Bottom of the lowest band, from local energies, in a hexagonal lattice with space group P6₃22

A particle in the infinite continuum has H = −∇² + V, where

V = 1.5 C₁ − 0.6 C₂
C₁ = [sin x − sin y − sin(x − y)] sin z
C₂ = [sin(2x − y) − sin(x − 2y) − sin(x + y)] cos z

The coordinates are the phases bᵢ·r of the cell's reciprocal basis, so ∇² = ∂x² + ∂x∂y + ∂y² + 0.5∂z², with energies in units of ħ²b₁²/2m. Reciprocal vectors G = (h, j, l) have integer entries, and |G|² = h² + hj + j² + 0.5l². Bound the least energy E₀, which is measured from V's mean.

Bounds are rounded outwards (lower ones down, upper ones up). Percentages come from the printed numbers.

Term by term V ≥ −(1.5×3 + 0.6×3) = −6.3, and subdividing the cell proves V ≥ v = −3.9. To improve on E₀ ≥ −3.9, write H = (∇ + ∇S)†·(∇ + ∇S) + ε, with S real and periodic. Here ε = V + ∇²S − |∇S|² is the local energy of exp(−S). The first term is nonnegative and annihilates exp(−S), so min ε ≤ E₀ ≤ max ε (Barta).

Build S from C₁ and C₂. Each symmetrized wave C below has −∇²C = tC, so its coefficient in ∇Cᵢ·∇Cⱼ is that in CᵢCⱼ times (tᵢ + tⱼ − t)/2.

wave | t | size at most
C₁ | 1.5 | 3
C₂ | 3.5 | 3
C₃ = cos x + cos y + cos(x − y) | 1 | 3
C₄ = cos 2z | 2 | 1
C₅ = cos(2x − y) + cos(x − 2y) + cos(x + y) | 3 | 3
C₆ = [cos x + cos y + cos(x − y)] cos 2z | 3 | 3
C₇ = cos 2x + cos 2y + cos(2x − 2y) | 4 | 3
C₈ = [cos(2x − y) + cos(x − 2y) + cos(x + y)] cos 2z | 5 | 3
C₉ = [cos 2x + cos 2y + cos(2x − 2y)] cos 2z | 6 | 3
C₁₀ = cos 3x + cos 3y + cos(3x − 3y) | 9 | 3
C₁₁ = [cos(3x − 2y) − cos(3x − y) − cos(2x − 3y) + cos(2x + y) + cos(x − 3y) − cos(x + 2y)] sin 2z | 9 | 6
C₁₂ = [cos 3x + cos 3y + cos(3x − 3y)] cos 2z | 11 | 3
C₁₃ = cos(4x − 2y) + cos(2x − 4y) + cos(2x + 2y) | 12 | 3
C₁₄ = [cos(4x − 2y) + cos(2x − 4y) + cos(2x + 2y)] cos 2z | 14 | 3

C₁² = 3/4 − (1/2) C₃ − (3/4) C₄ + (1/2) C₅ + (1/2) C₆ − (1/4) C₇ − (1/2) C₈ + (1/4) C₉, so |∇C₁|² = 9/8 − (1/2) C₃ − (3/8) C₄ + (1/8) C₇ + (1/2) C₈ − (3/8) C₉
C₁C₂ = (1/4) C₁₁, so ∇C₁·∇C₂ = −(1/2) C₁₁
C₂² = 3/4 + (3/4) C₄ − (1/2) C₅ − (1/2) C₈ + (1/2) C₁₀ + (1/2) C₁₂ − (1/4) C₁₃ − (1/4) C₁₄, so |∇C₂|² = 21/8 + (15/8) C₄ − C₅ − (1/2) C₈ − (1/2) C₁₀ − C₁₂ + (5/8) C₁₃ + (7/8) C₁₄

For S = s₁C₁ + s₂C₂, ε has mean −1.125 s₁² − 2.625 s₂², and its terms include C₁ times 1.5 − 1.5 s₁ and C₂ times −0.6 − 3.5 s₂.

The coefficients 1 and −6/35 would make ∇²S cancel V. Tuned for a term-by-term estimate, S = 0.33 C₁ − 0.17 C₂ gives
ε = −0.198375 + 1.005 C₁ − 0.005 C₂ + 0.05445 C₃ − 0.01335 C₄ + 0.0289 C₅ − 0.0136125 C₇ − 0.04 C₈ + 0.0408375 C₉ + 0.01445 C₁₀ − 0.0561 C₁₁ + 0.0289 C₁₂ − 0.0180625 C₁₃ − 0.0252875 C₁₄.
The waves add up to at most 4.174 in size, so E₀ ≥ −4.38, which is no better than v.

Tuned for the true minimum, S = 0.57 C₁ − 0.055 C₂ gives
ε = −0.373453125 + 0.645 C₁ − 0.4075 C₂ + 0.16245 C₃ + 0.116165625 C₄ + 0.003025 C₅ − 0.0406125 C₇ − 0.1609375 C₈ + 0.1218375 C₉ + 0.0015125 C₁₀ − 0.03135 C₁₁ + 0.003025 C₁₂ − 0.001890625 C₁₃ − 0.002646875 C₁₄.
Subdivision proves −1.82 ≤ ε ≤ 1.7 everywhere.

Since min ε is concave in S, it can be maximized numerically, and then proved by subdivision. The listed waves join S in order of their terms' sizes in the last ε above. The shortfall is measured from the upper end of −1.2931 ≤ E₀ ≤ −1.2930, which Ritz's method and a Schur complement give in 545 fully symmetric functions (the ground state is positive, so it has that symmetry).

waves in S | rounded coefficients of C₁, C₂ | E₀ ≥ | relative shortfall | time
C₁ and C₂ | 0.57, −0.056 | −1.82 | 41% | 0.2 s
+ C₃, C₈ | 0.69, −0.090 | −1.60 | 24% | 2.8 s
+ C₇, C₉, C₁₁ | 0.72, −0.048 | −1.53 | 18% | 0.6 s
+ C₄, C₅, C₆, C₁₀, C₁₂, C₁₃, C₁₄ | 0.76, −0.10 | −1.40 | 8.3% | 0.8 s
+ 14 more from the previous row's ε | 0.84, −0.12 | −1.336 | 3.3% | 1.3 s

Second-order perturbation theory gives −1.5²×(3/4)/1.5 − 0.6²×(3/4)/3.5 ≈ −1.202, which is provably too high, by about 7.0% of |E₀|.

Scale V by λ, and compare the first row's bound and relative shortfall with those of the Schur complement on the 7 functions of least t, which lowers λV among the rest to a floor proved afresh for each λ. Barta's bounds use the unrounded coefficients.

λ | E₀ at most | floor of λV | rounded coefficients in S | Barta | Schur
0.25 | −0.07780 | −0.975 | 0.21, −0.022 | −0.2091 (169%) | −0.07797 (0.22%)
1 | −1.2930 | −3.9 | 0.57, −0.056 | −1.82 (41%) | −1.46 (13%)
4 | −9.97 | −15.6 | 1.3, −0.09 | −10.73 (7.6%) | −14.00 (40%)
16 | −50.80 | −62.4 | 2.7, −0.0001 | −51.80 (2.0%) | −68.4 (35%)

Barta's bound is the higher only at λ = 4 and 16.